Delsarte–Yudin bounds for 69 axes on ℝP³ with the harmonic contact repulsion max(0, 1 − r/0.8)²

N = 69 undirected axes in ℝ⁴ act as classical particles. Two at an angle θ have the distance r = sin θ. (As unit quaternions they are orientations of a rigid body, and θ is half the rotation angle.) The energy E sums max(0, 1 − r/0.8)² over all 2346 pairs, and E₀ is its minimum. Particles may coincide.

Bounds are rounded outwards (lower ones down, upper ones up). Gaps and the slack on the trial come from the printed bounds, and shares of the slack are rounded so that they add up.

Write max(0, 1 − r/0.8)² as f(t), with t = cos²θ. The zonal polynomials of ℝP³ are P₁ = (4t − 1)/3, P₂ = (16t² − 12t + 1)/5, P₃ = (64t³ − 80t² + 24t − 1)/7, P₄ = (256t⁴ − 448t³ + 240t² − 40t + 1)/9, P₅ = (1024t⁵ − 2304t⁴ + 1792t³ − 560t² + 60t − 1)/11, … By the addition theorem, each structure factor S_k = 1 + (2/69) Σ_pairs P_k(t) is a sum of squares. For h = Σ c_k P_k,
E = 2380.5 c₀ − 34.5 h(1) + Σ_pairs (f − h) + 34.5 Σ_(k≥1) c_k S_k,
so E₀ ≥ 2380.5 c₀ − 34.5 h(1) if h ≤ f and c₁, c₂, … ≥ 0. Numerically f = 0.0243 + 0.162 P₁ + 0.242 P₂ + 0.176 P₃ + 0.0781 P₄ + 0.0453 P₅ + 0.0446 P₆ + 0.0307 P₇ + 0.0181 P₈ + … No coefficient with 1 ≤ k ≤ 20 is below −10⁻⁵.

Linear programs find h, and interval arithmetic proves h ≤ f. The dual optimum (uncertified) gives a particle w partners at each contact point t, and its first negative S_k shows the least degree worth trying next. Up to degree 1 nothing beats h = 0 noticeably.
degree | t (w) with w ≥ 0.01 | f(t) | lower bound | next S_k ≤ −0.002 (k ≤ 20) | seconds
2 | 0 (33.4), 0.469 (34.6) | 0, 0.008 | 9.5 | S₃ = −7.4 | 0.04
3 | 0.087 (47.8), 0.6 (20.2) | 0, 0.044 | 30.53 | S₄ = −4.4 | 0.05
4 | 0.06 (40.6), 0.434 (21.6), 0.767 (5.8) | 0, 0.004, 0.157 | 34.11 | S₆ = −4.2 | 0.07
6 | 0 (13.1), 0.108 (30), 0.436 (17.8), 0.739 (7.1) | 0, 0, 0.004, 0.131 | 34.417 | S₉ = −2.4 | 0.08
9 | 0.015 (19.4), 0.131 (24.7), 0.448 (17.1), 0.742 (6.8) | 0, 0, 0.005, 0.133 | 34.533 | S₁₀ = −1.4 | 0.07
12 | 0 (11.3), 0.068 (16.1), 0.152 (17.6), 0.472 (17.2), 0.759 (5.8) | 0, 0, 0, 0.008, 0.149 | 34.640 | S₁₈ = −0.014 | 0.09
18 | 0 (11.3), 0.068 (16), 0.151 (17.7), 0.471 (16.9), 0.509 (0.29), 0.759 (5.7) | 0, 0, 0, 0.008, 0.015, 0.149 | 34.640 | – | 0.1

The best of 300 descents has, numerically, 69 inequivalent sites, with t from 4×10⁻⁷ to 0.829. Its S_k start 0.00012, 0.00051, 0.0011, 0.026, 1.9, 0.44, 1.0, 2.1. Its verified energy gives 34.640 ≤ E₀ ≤ 35.155. Random positions average 56.96, so the correlation energy (the amount that the upper bound saves) is 21.81. Relative to the correlation energy, the gap is 118% at degree 2, 21% at 3, 4.8% at 4, 3.4% at 6, 2.9% at 9, 2.4% at 12 and 2.4% at 18.

A short certificate is exactly
h = 0.02283 + 0.15111 P₁ + 0.21667 P₂ + 0.13594 P₃ + 0.03037 P₄ + 0.00507 P₆ + 0.00067 P₇ + 0.00505 P₉ + 0.00361 P₁₀,
with h ≤ f proved on 23 subintervals. It has h(1) = 0.57132 against f(1) = 1, so E₀ ≥ 34.636. Its slack on the trial is 0.519. From unrounded values, the S_k supply 59.3% of that, including S₄ (5.3%), S₆ (14.9%), S₇ (4.6%), S₉ (17.8%) and S₁₀ (14.9%). The table shares out the rest, assigning the trial's pairs to the nearest local minimum of f − h.
t | P₁, P₂, P₃, P₄, P₆, P₇, P₉, P₁₀ | f | h | pairs | share of slack
0 | −0.333, 0.2, −0.143, 0.111, 0.077, −0.067, −0.053, 0.048 | 0 | −1×10⁻⁷ | 502 | 2.1%
0.067 | −0.244, 0.054, 0.038, −0.081, −0.077, 0.049, −0.014, 0.035 | 0 | −0.000001 | 499 | 0.6%
0.152 | −0.131, −0.091, 0.146, −0.108, 0.04, −0.07, −0.014, −0.027 | 0 | −0.000002 | 552 | 10.7%
0.471 | 0.295, −0.221, −0.108, 0.132, −0.097, −0.031, 0.017, −0.064 | 0.008253 | 0.008251 | 564 | 15.5%
0.759 | 0.679, 0.222, −0.127, −0.225, 0.059, 0.134, −0.034, −0.095 | 0.149269 | 0.149265 | 229 | 11.8%

The same h gives E₀ ≥ 0.011415N² − 0.28566N for every N.
N | lower | upper
67 | 32.102 | 32.608
68 | 33.358 | 33.877
69 | 34.636 | 35.155
70 | 35.937 | 36.485
71 | 37.261 | 37.812